A four-state model of the π population of F3 in vinyl fluoride, bounded by hand

Vinyl fluoride, C₂H₃F, is the planar all-trans zigzag CH₂–CH–F, numbered 1 to 3 in that order. Its chain bonds lie in the yz plane at ±30° to +y, with the even atoms towards +z, and all its angles are 120°. It has C1–C2 = 1.33, C2–F3 = 1.33 and C–H = 1.09 Å. Take the Coulomb Hamiltonian Ĥ of 4 π electrons (20 more are frozen) in 3 orbitals: π₁² π₂² of Hartree–Fock (RHF) in cc-pVDZ, and the virtual π combination closest to the STO-3G space. A is the π population of F3, the number of electrons in its atomic orbital. Atomic orbitals are the valence STO-3G functions, projected on the active orbitals and Löwdin-orthogonalized.

Keep only the RHF determinant Φ and the normalized parts π₂² → π₃² of ĤΦ, π₁ → π₃ of AΦ and π₁ π₂ → π₃² of ĤΦ. In that order, rounding defines a finite model. With rows separated by semicolons, the energy above Φ's, in 0.01 Eh, is
H = [0, 13, 0, 4; 13, 70, −2, −4; 0, −2, 70, 13; 4, −4, 13, 111],
and A = 1.9362 + 0.01B, with
B = [0, 0, 24, 0; 0, −12, 0, 40; 24, 0, −84, −5; 0, 40, −5, −90].
Enclose ⟨B⟩ in the lowest eigenvector ψ of H, whose eigenvalue is E₀. Bounds are rounded outwards.

The bounds on s² and 2sΔ, and the second proof's energy U, are rounded up before they are used. Widths and the percentage come from the printed numbers.

Without its first row and column, H has Gershgorin discs that start at 70 − 2 − 4 = 64, 70 − 2 − 13 = 55 and 111 − 4 − 13 = 94. By interlacing, its second eigenvalue is at least β = 55. The discs of B give −135 ≤ B ≤ 28. A trial vector with mean energy U and variance σ² is within an angle of ψ whose sine s obeys s² ≤ σ²/(σ² + (β − U)²). If B has mean b and variance Δ² in it, splitting ψ along and across it gives b − 2sΔ − s²(b + 135) ≤ ⟨B⟩ ≤ b + 2sΔ + s²(28 − b).

Φ itself has U = b = 0, σ² = 13² + 4² = 185 and Δ² = 24² = 576. So s² ≤ 185/(185 + 55²) ≈ 0.0577, 2sΔ ≤ 11.6, and ⟨B⟩ lies in [−20, 14].

First-order perturbation theory gives (1, −13/70, 0/70, −4/111), and 20 times that rounds to v = (20, −4, 0, −1). Then v·v = 417, Hv = (−56, −16, −5, −15) and Bv = (0, 8, 485, −70), so U = −1041/417 ≈ −2.49640, σ² = 3642/417 − U² ≈ 2.5018, b = 38/417 ≈ 0.091 and Δ² = 240189/417 − b² ≈ 576.0. So s² ≤ 2.5018/(2.5018 + 57.496²) ≈ 0.000757, 2sΔ ≤ 1.33, and ⟨B⟩ lies in [−1.4, 1.5].

Correcting each entry but the first by its residual over H_ii − U gives (20, −4 + 26/72.5, 5/72.5, −1 + 17.5/113.5), and 5 times that rounds to v = (100, −18, 0, −4). Then v·v = 10340, Hv = (−250, 56, −16, 28) and Bv = (0, 56, 2420, −360), so U = −26120/10340 ≈ −2.5261122, σ² = 66676/10340 − U² ≈ 0.067113, b = 432/10340 ≈ 0.042 and Δ² = 5989136/10340 − b² ≈ 579.2. So s² ≤ 0.067113/(0.067113 + 57.526²) ≈ 2.03×10⁻⁵, 2sΔ ≤ 0.217, and ⟨B⟩ lies in [−0.18, 0.26].

A second proof needs no gap. If H + λB − L is positive, its mean in ψ gives λ⟨B⟩ ≥ L − E₀ ≥ L − U, with U = −2.52611 from the last v. Each L is just under the lowest eigenvalue of H + λB, found numerically, at the best of 12 round λ of each sign. For λ = 0.01 and L = −2.52612 that matrix is [2.52612, 13, 0.24, 4; 13, 72.40612, −2, −3.6; 0.24, −2, 71.68612, 12.95; 4, −3.6, 12.95, 112.62612]. Eliminating from the last row up, exactly but shown rounded, leaves [2.384057, 13.127857, −0.219929; 13.127857, 72.291049, −1.586064; −0.219929, −1.586064, 70.1971], then [2.383368, 13.122887; 13.122887, 72.255213], and finally 2.383368 − 13.122887²/72.255213 ≈ 8×10⁻⁶. All pivots are positive, so ⟨B⟩ ≥ (−2.52612 + 2.52611)/0.01 = −0.001.

For λ = −0.01 and L = −2.5295 that matrix is [2.5295, 13, −0.24, 4; 13, 72.6495, −2, −4.4; −0.24, −2, 73.3695, 13.05; 4, −4.4, 13.05, 114.4295]. Eliminating from the last row up, exactly but shown rounded, leaves [2.389676, 13.153806, −0.696176; 13.153806, 72.480313, −1.498206; −0.696176, −1.498206, 71.881226], then [2.382933, 13.139296; 13.139296, 72.449086], and finally 2.382933 − 13.139296²/72.449086 ≈ 3×10⁻⁶. All pivots are positive, so ⟨B⟩ ≤ (−2.5295 + 2.52611)/(−0.01) = 0.339.

The second proof's interval is 1.3 times narrower than the first proof's best. Together they put ⟨B⟩ in [−0.001, 0.26], and this model's ⟨A⟩ in [1.93619, 1.9388]. Diagonalization (uncertified) gives E₀ = −2.52698, a second eigenvalue of 66.1 against β = 55, and ⟨B⟩ = 0.170, of whose size the width is 154%. With all ¹A′ states of these orbitals, ⟨A⟩ would be 1.938; the bounds cover neither the truncation nor the rounding.